Coupled CH₃ and CD₃ tops in fluoro(dimethyl)silane

In fluoro(dimethyl)silane (SMILES C[SiH](C)F), top 1 is a CH₃ on Si and top 2 a CD₃ on Si. Let φᵢ be top i's angle from the potential's minimum, right-handed about the bond that points out to it. With pᵢ = −i∂/∂φᵢ, yᵢ = 1 − cos 3φᵢ and sᵢ = sin 3φᵢ, the model on the torus is, in cm⁻¹,

H = 5.44p₁² + 2.83p₂² − 0.19p₁p₂ + 249y₁ + 249y₂ + 23y₁y₂ − 24s₁s₂.

The potential was fitted to MP2/def2-TZVP energies of relaxed structures (rms error 1 cm⁻¹), and the kinetic terms come from the moments of inertia; the rounded numbers define H. Each pᵢ is conserved modulo 3. Let E(σ₁,σ₂) be the lowest level with pᵢ ≡ σᵢ, and bound E(0,0), E(1,0), E(0,1), E(1,1) and E(1,−1) well enough to order them. All claims are about this model, not about experiment.

Bounds, including derived ones and the separated tops' levels, are rounded outwards (lower ones down, upper ones up), unless marked ≈. The percentage comes from the printed numbers.

First separate the tops, using −0.19p₁p₂ ≥ −0.095(p₁² + p₂²), 23y₁y₂ ≥ 0 and −24s₁s₂ ≥ −12(s₁² + s₂²). Then H ≥ h₁ + h₂, with h₁ = 5.345p₁² + 249y₁ − 12s₁² and h₂ = 2.735p₂² + 249y₂ − 12s₂². Plane waves with a bounded tail give their two lowest levels from below: h₁ has 71.279 and 208.612 for σ = 0, and 71.282 and 208.482 for σ = ±1; h₂ has 51.49 and 151.959 for σ = 0, and 51.49 and 151.958 for σ = ±1. The sum of the two tops' lowest levels bounds a sector's lowest level. The smaller sum with one top excited, β, bounds its next level.

sector | separable bound | β
(0,0) | 122.769 | 223.238
(1,0) | 122.772 | 223.241
(0,1) | 122.769 | 223.237
(1,1) | 122.772 | 223.24
(1,−1) | 122.772 | 223.24

Against the upper bound E(0,0) ≤ 129.897867 found below, this is 7.13 too low (5.5% of E(0,0), in 300 ms), whereas the product state closest to the last Ritz vector below gives E(0,0) ≤ 129.952, 0.054 higher. Switching on one coupling at a time (uncertified), −0.19p₁p₂ moves the level by −0.0089 and leaves a slack of 1.5; 23y₁y₂ moves the level by 0.41 and leaves a slack of 0.41; −24s₁s₂ moves the level by −0.11 and leaves a slack of 5.2.

In waves with pᵢ = σᵢ + 3kᵢ, the diagonal is the kinetic energy plus 521, and the elements for a step in (p₁, p₂) are −136 for ±(3, 0), −136 for ±(0, 3), 11.75 for ±(3, 3) and −0.25 for ±(3, −3). Keep |kᵢ| ≤ M. The Ritz vector's mean and variance, evaluated exactly, go into Temple's inequality with β. In the table it first beats the separable bound at M = 3, where it is 130.229 − 197.32/(223.238 − 130.229) ≈ 128.11 for E(0,0). Differences between sectors are taken before the levels' bounds are rounded.

M | E(0,0) | E(1,0) − E(0,0) | E(0,1) − E(0,0) | E(1,1) − E(1,−1) | time
1 | [−183, 183] | [−400, 369] | [−386, 368] | [−428, 431] | 8 ms
2 | [109, 136] | [−29, 27] | [−28, 28] | [−31, 31] | 20 ms
3 | [128.1, 130.3] | [−2.4, 2.2] | [−2.6, 2.3] | [−3.0, 3.0] | 40 ms
4 | [129.816, 129.909] | [−0.10, 0.10] | [−0.14, 0.10] | [−0.16, 0.16] | 50 ms
5 | [129.8959, 129.8981] | [0.0011, 0.0056] | [−0.0040, 0.0024] | [−0.0043, 0.0043] | 80 ms
6 | [129.897841, 129.897869] | [0.003365, 0.003422] | [−4.2×10⁻⁵, 5.1×10⁻⁵] | [−7×10⁻⁵, 7×10⁻⁵] | 200 ms
7 | [129.897866, 129.897867] | [0.0033934, 0.0033939] | [1.967×10⁻⁵, 2.048×10⁻⁵] | [−6×10⁻⁷, 6×10⁻⁷] | 200 ms
8 | [129.897866, 129.897867] | [0.0033936, 0.0033937] | [2.0234×10⁻⁵, 2.0239×10⁻⁵] | [−3.9×10⁻⁹, 2.7×10⁻⁹] | 200 ms
9 | [129.897866, 129.897867] | [0.0033936, 0.0033937] | [2.0237×10⁻⁵, 2.0238×10⁻⁵] | [−5.75×10⁻¹⁰, −5.51×10⁻¹⁰] | 300 ms
10 | [129.897866, 129.897867] | [0.0033936, 0.0033937] | [2.0237×10⁻⁵, 2.0238×10⁻⁵] | [−5.6329×10⁻¹⁰, −5.6322×10⁻¹⁰] | 300 ms

The sign of E(1,0) − E(0,0) is fixed at M = 5, the sign of E(0,1) − E(0,0) is fixed at M = 7 and the sign of E(1,1) − E(1,−1) is fixed at M = 9. The last row's bounds also put E(1,0) − E(0,1) in [0.0033734, 0.0033735] and E(1,1) − E(1,0) in [2.0237×10⁻⁵, 2.0238×10⁻⁵], so the order in fluoro(dimethyl)silane is E(0,0) < E(0,1) < E(1,0) < E(1,1) < E(1,−1). The splitting E(1,0) − E(0,0) is 101.73 to 101.75 MHz. For independent tops the splittings would add; here the mean of E(1,±1) departs from that by an amount in [8.40×10⁻¹⁰, 8.41×10⁻¹⁰]. Alone, and uncertified, −0.19p₁p₂ would make E(1,1) − E(1,−1) equal to −7.2×10⁻¹⁰, and −24s₁s₂ to 2.3×10⁻¹².

Gaps and ratios use the printed bounds unless stated. Intermediate decimals and uncertified values are each rounded from full precision. The conclusions use the row M = 10.